Anticommuting sets for a Kitaev–Γ model on a triangle

Each site has a spin ½ with Pauli matrices X, Y, Z, and a string is a product of these. Enclose the lowest eigenvalue E₀ of
  (a) H = −2Z₁Z₂ − 2X₁X₃ − 2Y₂Y₃ − X₁Y₂ − Y₁X₂ − Y₁Z₃ − Z₁Y₃ − X₂Z₃ − Z₂X₃
  (b) H = −4Y₁Y₂ − 4Z₁Z₃ − 4X₂X₃ + X₁Z₂ + Z₁X₂ + X₁Y₃ + Y₁X₃ + Y₂Z₃ + Z₂Y₃

Bounds are rounded outwards (lower ones down, upper ones up). Percentages come from the rounded numbers as printed.

(a) Giving each term its own lowest eigenvalue, E₀ ≥ −12. These terms anticommute:
  Z₁Z₂ with X₁X₃, Y₂Y₃, Y₁Z₃, X₂Z₃
  X₁X₃ with Y₂Y₃, Y₁X₂, X₂Z₃
  Y₂Y₃ with Y₁X₂, Y₁Z₃
  X₁Y₂ with Y₁Z₃, Z₁Y₃, X₂Z₃, Z₂X₃
  Y₁X₂ with Z₁Y₃, Z₂X₃
  Y₁Z₃ with Z₂X₃
  Z₁Y₃ with X₂Z₃, Z₂X₃
A sum Σ aP of mutually anticommuting strings squares to Σ a², so it is at least −√(Σ a²). Splitting the terms into such groups,
  −2Z₁Z₂ − 2X₁X₃ − 2Y₂Y₃ ≥ −√(4 + 4 + 4) = −2√3
  −X₁Y₂ − Z₂X₃ − Y₁Z₃ ≥ −√(1 + 1 + 1) = −√3
  −X₂Z₃ − Z₁Y₃ ≥ −√(1 + 1) = −√2
  −Y₁X₂ ≥ −1
and E₀ ≥ −1 − √2 − 3√3 ≥ −7.6104.

Putting a = ⟨P⟩ gives Σ⟨P⟩² ≤ 1 on any such set. These inequalities can be added with weights, even where the sets overlap. The weighted sets
  1 × {X₁Y₂, Y₁Z₃, Z₂X₃}
  1 × {Z₁Z₂, X₁X₃, X₂Z₃}
  1 × {Y₁X₂, Z₁Y₃, Z₂X₃}
  1 × {X₁Y₂, Z₁Y₃, X₂Z₃}
  2 × {Z₁Z₂, X₁X₃, Y₂Y₃}
  1 × {Z₁Z₂, Y₂Y₃, Y₁Z₃}
  1 × {X₁X₃, Y₂Y₃, Y₁X₂}
add up to 4⟨Z₁Z₂⟩² + 4⟨X₁X₃⟩² + 4⟨Y₂Y₃⟩² + 2⟨X₁Y₂⟩² + 2⟨Y₁X₂⟩² + 2⟨Y₁Z₃⟩² + 2⟨Z₁Y₃⟩² + 2⟨X₂Z₃⟩² + 2⟨Z₂X₃⟩² ≤ 8. By Cauchy–Schwarz, with each squared coupling divided by its coefficient in that sum,
  ⟨H⟩² ≤ 8·(4/4 + 4/4 + 4/4 + 1/2 + 1/2 + 1/2 + 1/2 + 1/2 + 1/2) = 48,
so E₀ ≥ −4√3 ≥ −6.9283.

For an upper bound, take the state (unnormalized, with Z = 1 on ↑):
  7|↑↑↑⟩ + (4 + 3i)|↑↑↓⟩ + (3 + i)|↑↓↑⟩ + (−3 + i)|↑↓↓⟩ + (1 + 2i)|↓↑↑⟩ + (2 + i)|↓↑↓⟩ + (−1 + 5i)|↓↓↑⟩ + (1 + i)|↓↓↓⟩ on sites 1, 2 and 3, with ⟨X₁Y₂⟩ = ⟨X₁X₃⟩ = ⟨Y₁X₂⟩ = ⟨Y₁Z₃⟩ = ⟨Z₁Z₂⟩ = ⟨Z₁Y₃⟩ = ⟨X₂Z₃⟩ = ⟨Y₂Y₃⟩ = ⟨Z₂X₃⟩ = 6/11
This gives ⟨H⟩ = −2·(6/11) − 2·(6/11) − 2·(6/11) − 6/11 − 6/11 − 6/11 − 6/11 − 6/11 − 6/11 = −72/11 ≤ −6.5454.

Hence −6.9283 ≤ E₀ ≤ −6.5454, a gap of 5.8% of the trial energy's depth below the spectrum's mean (at 0). Numerically (uncertified) E₀ ≈ −6.5678, so the lower bound has 94% of the slack.

(b) Term by term, E₀ ≥ −18. These terms anticommute:
  Y₁Y₂ with Z₁Z₃, X₂X₃, X₁Y₃, Z₂Y₃
  Z₁Z₃ with X₂X₃, X₁Z₂, Z₂Y₃
  X₂X₃ with X₁Z₂, X₁Y₃
  X₁Z₂ with Y₁X₃, Y₂Z₃
  Z₁X₂ with X₁Y₃, Y₁X₃, Y₂Z₃, Z₂Y₃
  X₁Y₃ with Y₂Z₃
  Y₁X₃ with Y₂Z₃, Z₂Y₃
Grouping the terms,
  Z₁X₂ + Y₁X₃ + Z₂Y₃ ≥ −√(1 + 1 + 1) = −√3
  −4Y₁Y₂ − 4X₂X₃ − 4Z₁Z₃ ≥ −√(16 + 16 + 16) = −4√3
  Y₂Z₃ + X₁Y₃ ≥ −√(1 + 1) = −√2
  X₁Z₂ ≥ −1
and E₀ ≥ −1 − √2 − 5√3 ≥ −11.0745.

The weighted sets
  6 × {Y₁Y₂, Z₁Z₃, X₂X₃}
  1 × {Z₁Z₃, X₂X₃, X₁Z₂}
  1 × {X₁Z₂, Y₁X₃, Y₂Z₃}
  1 × {Z₁X₂, X₁Y₃, Y₂Z₃}
  1 × {Y₁Y₂, X₂X₃, X₁Y₃}
  1 × {Z₁X₂, Y₁X₃, Z₂Y₃}
  1 × {Y₁Y₂, Z₁Z₃, Z₂Y₃}
add up to 8⟨Y₁Y₂⟩² + 8⟨Z₁Z₃⟩² + 8⟨X₂X₃⟩² + 2⟨X₁Z₂⟩² + 2⟨Z₁X₂⟩² + 2⟨X₁Y₃⟩² + 2⟨Y₁X₃⟩² + 2⟨Y₂Z₃⟩² + 2⟨Z₂Y₃⟩² ≤ 12. By Cauchy–Schwarz,
  ⟨H⟩² ≤ 12·(16/8 + 16/8 + 16/8 + 1/2 + 1/2 + 1/2 + 1/2 + 1/2 + 1/2) = 108,
so E₀ ≥ −6√3 ≥ −10.3924.

For an upper bound, take the state:
  (1 + 5i)|↑↑↑⟩ + (−1 − 2i)|↑↑↓⟩ − 2i|↑↓↑⟩ + (3 + 2i)|↑↓↓⟩ + (1 + i)|↓↑↑⟩ + 7|↓↑↓⟩ + (2 − 2i)|↓↓↑⟩ + (3 + 4i)|↓↓↓⟩ on sites 1, 2 and 3, with ⟨X₁Z₂⟩ = −1/3, ⟨X₁Y₃⟩ = −10/33, ⟨Y₁Y₂⟩ = ⟨Z₁Z₃⟩ = ⟨X₂X₃⟩ = 19/33, ⟨Y₁X₃⟩ = ⟨Z₁X₂⟩ = ⟨Y₂Z₃⟩ = −19/33, ⟨Z₂Y₃⟩ = −4/11
This gives ⟨H⟩ = −4·(19/33) − 4·(19/33) − 4·(19/33) − 1/3 − 19/33 − 10/33 − 19/33 − 19/33 − 4/11 = −106/11 ≤ −9.6363.

Hence −10.3924 ≤ E₀ ≤ −9.6363, a gap of 7.8% of the trial energy's depth below the spectrum's mean (at 0). Numerically E₀ ≈ −9.6603, so the lower bound has 97% of the slack.